7 to 105 fermions held together by an exponential well

N identical fermions move in the three-dimensional continuum at zero total momentum, with H = Σpᵢ²/2m + Σv(rᵢⱼ) over all pairs and v(r) = −4 exp(−r). Units are ħ = m = 1. They have three spin states. Bound the bottom E of the spectrum when these hold 3 + 2 + 2, 3 + 3 + 2, 7 + 7 + 7 or 35 + 35 + 35 particles.

Bounds are rounded outwards (lower ones down, upper ones up), with each boson energy in the summary rounded up. Gaps come from the printed numbers.

Pairs. At zero total momentum H is the sum over pairs of ap² + v with a = 2/N (Hall–Post), so an even pair is above that operator's lowest even level, and an odd pair above its lowest odd one (0 if there is none). Even pairs outnumber odd ones by at most Σ(column − row) over the Young diagram whose columns are the spin populations.
Stars. H is also half the sum, over each choice of a central particle, of the others moving independently around it in ap² + v with a = 1/(N − 1) (Lévy-Leblond). They must fill its levels by Pauli's rule. Let Fₙ be the sum of the lowest n states; labels such as 1p count the levels within a partial wave. A spin state with n particles then contributes [(N − n)Fₙ + nFₙ₋₁]/2.
Upper bounds come from determinants of oscillator orbitals, the lowest being exp(−r²/2s), filled in the order x, y, z, xx, xy, xz, yy, …. With Q quanta, their internal kinetic energy is (Q + (3/2)(N − 1))/2s, and their potential energy is a sum of Talmi integrals Iₖ, the means of v in the densities r²ᵏ exp(−r²/2s). As v is concave in r², any tangent α + λr² lies above it, and that solvable problem bounds E from the same side (envelope theory).

N = 3 + 2 + 2. At a = 2/7 the even and odd levels are at least −1.094 and −0.318. The diagram gives 1, so at least 10 of the 21 pairs are odd, and E ≥ 11 × (−1.094) + 10 × (−0.318) ≥ −15.22. At a = 1/6 the lowest states are at or above −1.441 (1s) and −0.665 (1p ×3), so E ≥ 2 F₃ + 6.5 F₂ + 2 F₁ = 2 × (−2.771) + 6.5 × (−2.106) + 2 × (−1.441) ≥ −22.12. The determinant has Q = 4 and ⟨H⟩ = 6.5/s + (39/4)I₀ + (17/2)I₁ + (11/4)I₂. At s = 0.477, I₀, I₁, … ≈ −1.4688, −1.0236, −0.76518, so ⟨H⟩ ≈ 13.627 − 25.126 and E ≤ −11.49. The tangent at r = 1.39 has α ≈ −1.689 and λ ≈ 0.3584, so E ≤ 21α + 13√(14λ) ≤ −6.34.

N = 3 + 3 + 2. At a = 1/4 the even and odd levels are at least −1.181 and −0.400. The diagram gives 0, so at least 14 of the 28 pairs are odd, and E ≥ 14 × (−1.181) + 14 × (−0.400) ≥ −22.14. At a = 1/7 the lowest states are at or above −1.538 (1s) and −0.770 (1p ×3), so E ≥ 5 F₃ + 6 F₂ + F₁ = 5 × (−3.078) + 6 × (−2.308) + 1 × (−1.538) ≥ −30.78. The determinant has Q = 5 and ⟨H⟩ = 7.75/s + 12I₀ + 12I₁ + 4I₂. At s = 0.42, I₀, I₁, … ≈ −1.55398, −1.10689, −0.842204, so ⟨H⟩ ≈ 18.452 − 35.299 and E ≤ −16.84. The tangent at r = 1.32 has α ≈ −1.774 and λ ≈ 0.4048, so E ≤ 28α + 15.5√(16λ) ≤ −10.22.

N = 7 + 7 + 7. At a = 2/21 the even and odd levels are at least −1.783 and −1.047. The diagram gives −42, so at least 126 of the 210 pairs are odd, and E ≥ 84 × (−1.783) + 126 × (−1.047) ≥ −281.7. At a = 1/20 the lowest states are at or above −2.139 (1s), −1.477 (1p ×3), −1.139 (2s) and −0.984 (1d ×5), so E ≥ 21 F₇ + 10.5 F₆ = 21 × (−9.677) + 10.5 × (−8.693) ≥ −294.5. The determinant has Q = 27 and ⟨H⟩ = 28.5/s + (3387/64)I₀ + (1521/16)I₁ + (405/32)I₂ + (549/16)I₃ + (963/64)I₄. At s = 0.199, I₀, I₁, … ≈ −2.049, −1.620, −1.341, −1.141, −0.9875, so ⟨H⟩ ≈ 143.2 − 333.4 and E ≤ −190.2. The tangent at r = 1.03 has α ≈ −2.1635 and λ ≈ 0.69322, so E ≤ 210α + 57√(42λ) ≤ −146.7.

N = 35 + 35 + 35. At a = 2/105 the even and odd levels are at least −2.590 and −2.053. The diagram gives −1680, so at least 3570 of the 5460 pairs are odd, and E ≥ 1890 × (−2.590) + 3570 × (−2.053) ≥ −12225. At a = 1/104 the lowest states are at or above −2.851 (1s), −2.399 (1p ×3), −2.125 (2s), −2.034 (1d ×5), −1.821 (2p ×3), −1.725 (1f ×7), −1.613 (3s), −1.553 (2d ×5) and −1.457 (1g ×9), so E ≥ 105 F₃₅ + 52.5 F₃₄ = 105 × (−62.372) + 52.5 × (−60.915) ≥ −9748. The determinant has Q = 315 and ⟨H⟩ = 235.5/s + ⟨V⟩. At s = 0.0659, ⟨H⟩ ≈ 3574 − 11012 and E ≤ −7438. The tangent at r = 0.743 has α ≈ −2.6096 and λ ≈ 1.2804, so E ≤ 5460α + 471√(210λ) ≤ −6525.

Summary. The first bound puts every pair in the even level. The gap is between the best lower bound and the upper one, relative to the size of the lower bound.
N | no Pauli rule | parity | stars | upper bound | gap
3 + 2 + 2 | −22.98 | −15.22 | −22.12 | −11.49 | 25% (parity)
3 + 3 + 2 | −33.07 | −22.14 | −30.78 | −16.84 | 24% (parity)
7 + 7 + 7 | −374.5 | −281.7 | −294.5 | −190.2 | 32% (parity)
35 + 35 + 35 | −14142 | −12225 | −9748 | −7438 | 24% (stars)
Subtracting the energy of a Gaussian state of as many bosons proves that antisymmetry costs at least −15.22 + 22.40 = 7.18 for N = 7, −22.14 + 32.36 = 10.22 for N = 8, −281.7 + 371.1 = 89.4 for N = 21 and −9748 + 14102 = 4354 for N = 105.